Two charged anyons with statistics parameter 1/2 in a trap, between two solvable couplings

Two anyons in a plane gain the phase exp(iπα), α = 1/2, on exchange, and their wavefunction vanishes at contact. They have H = ½(p₁² + p₂² + r₁² + r₂²) + V in oscillator units, with V = 14/r at distance r. E is the lowest level with relative angular momentum −2 + α and an unexcited centre of mass.

Bounds are rounded outwards (lower ones down, upper ones up), and λ's fraction of the way between the solvable couplings is rounded down. Relative errors come from the printed numbers.

Write the state as f(r) times the free r^(3/2) exp(−r²/4). On f, H = 7/2 + K + V, and means ⟨…⟩ have the weight r⁴ exp(−r²/2). Here Krᵏ = k rᵏ − k(k + 3) rᵏ⁻². With V = λ/r and ε = E − 7/2, f = Σcₖrᵏ needs k(k + 3)cₖ = λcₖ₋₁ + (k − 2 − ε)cₖ₋₂, with c₀ = 1.

To end at degree 5 the series needs ε = 5, and then c₁ = (1/4)λ, c₂ = −1/2 + (1/40)λ², c₃ = −(1/12)λ + (1/720)λ³, c₄ = 3/56 − (19/3360)λ² + (1/20160)λ⁴, c₅ = (37/6720)λ − (17/80640)λ³ + (1/806400)λ⁵ and c₆ = −1/1008 + (5/24192)λ² − (1/207360)λ⁴ + (1/43545600)λ⁶. The largest zero of c₆, λ ≈ 12.3707, gives the nodeless ground state f ≈ 1 + 3.093r + 3.326r² + 1.598r³ + 0.3499r⁴ + 0.02828r⁵.

To end at degree 6 the series needs ε = 6, and then c₁ = (1/4)λ, c₂ = −3/5 + (1/40)λ², c₃ = −(37/360)λ + (1/720)λ³, c₄ = 3/35 − (73/10080)λ² + (1/20160)λ⁴, c₅ = (331/33600)λ − (23/80640)λ³ + (1/806400)λ⁵, c₆ = −1/315 + (2453/5443200)λ² − (31/4354560)λ⁴ + (1/43545600)λ⁶ and c₇ = −(1313/7056000)λ + (8011/762048000)λ³ − (13/108864000)λ⁵ + (1/3048192000)λ⁷. The largest zero of c₇, λ ≈ 15.5122, gives likewise f ≈ 1 + 3.878r + 5.416r² + 3.590r³ + 1.215r⁴ + 0.2020r⁵ + 0.01302r⁶.

ε(λ) is concave, being a minimum of linear functions, and λ = 14 lies at least 0.51863 of the way from 12.3707 to 15.5122, so ε ≥ 5 + 0.51863 ≥ 5.5186. The two exact states, used as trial states, give the tangents 5 + 1.6293 × 0.32906 ≤ 5.5362 and 6 − 1.5122 × 0.30843 ≤ 5.5336, whose slopes are their means of 1/r. The chord can be rescaled. Give the first problem 0.49 of the relative kinetic energy and 0.437 of the trap, and the second the rest. They use 12.3707(0.49³ × 0.437)^¼ + 15.5122(0.51³ × 0.563)^¼ ≈ 13.9998 of λ, so ε ≥ (15/2)√(0.49 × 0.437) + (17/2)√(0.51 × 0.563) − 5/2 ≥ 5.5252.

At λ = 14 itself, take ε = 5.518, the best from a scan, and stop at degree 6, working with exact coefficients and rounding only for display:
f ≈ 1 + 3.5r + 4.3482r² + 2.5034r³ + 0.70540r⁴ + 0.089298r⁵ + 0.0033218r⁶
(K + V − 5.518)f ≈ 0.0002484r⁵ + 0.001601r⁶.
Both are positive, so Barta gives ε ≥ 5.518.
With 5.598 and degree 5:
f ≈ 1 + 3.5r + 4.3402r² + 2.4817r³ + 0.68311r⁴ + 0.077906r⁵
(K + V − 5.598)f ≈ −0.0009333r⁴ − 0.04659r⁵.
Their signs differ everywhere, so the mean energy is lower and ε ≤ 5.598.

⟨Krᵏ⟩ = 0 and ⟨r⟩ = μ = (8/3)√(2/π) ≈ 2.127692 give ⟨r²⟩ = 5, ⟨r³⟩ = 6μ, ⟨r⁴⟩ = 35, ⟨r⁵⟩ = 48μ, ⟨r⁶⟩ = 315, ⟨r⁷⟩ = 480μ and ⟨r⁸⟩ = 3465, and so on. So Barta's unrounded f has ⟨f²⟩ ≈ 18974, mean 5.518 + 0.00871297 and variance 2.271×10⁻⁵. The series ends at degree 7 with one change of sign at λ ≈ 13.00, where the second level is therefore at least 7, and it rises with λ, so Temple subtracts 2.271×10⁻⁵/(7 − 5.52671297).

Against the estimate ε ≈ 5.52670030 from 14 powers:
method | ε | relative error
chord | ≥ 5.5186 | 0.15%
rescaled chord | ≥ 5.5252 | 0.027%
series of degree 6 | ≥ 5.518 | 0.16%
Temple | ≥ 5.5266975 | 5.1×10⁻⁵%
better tangent | ≤ 5.5336 | 0.12%
series of degree 5 | ≤ 5.598 | 1.3%
mean of Barta's f | ≤ 5.526713 | 0.00023%
Hence 9.0266975 ≤ E ≤ 9.026713.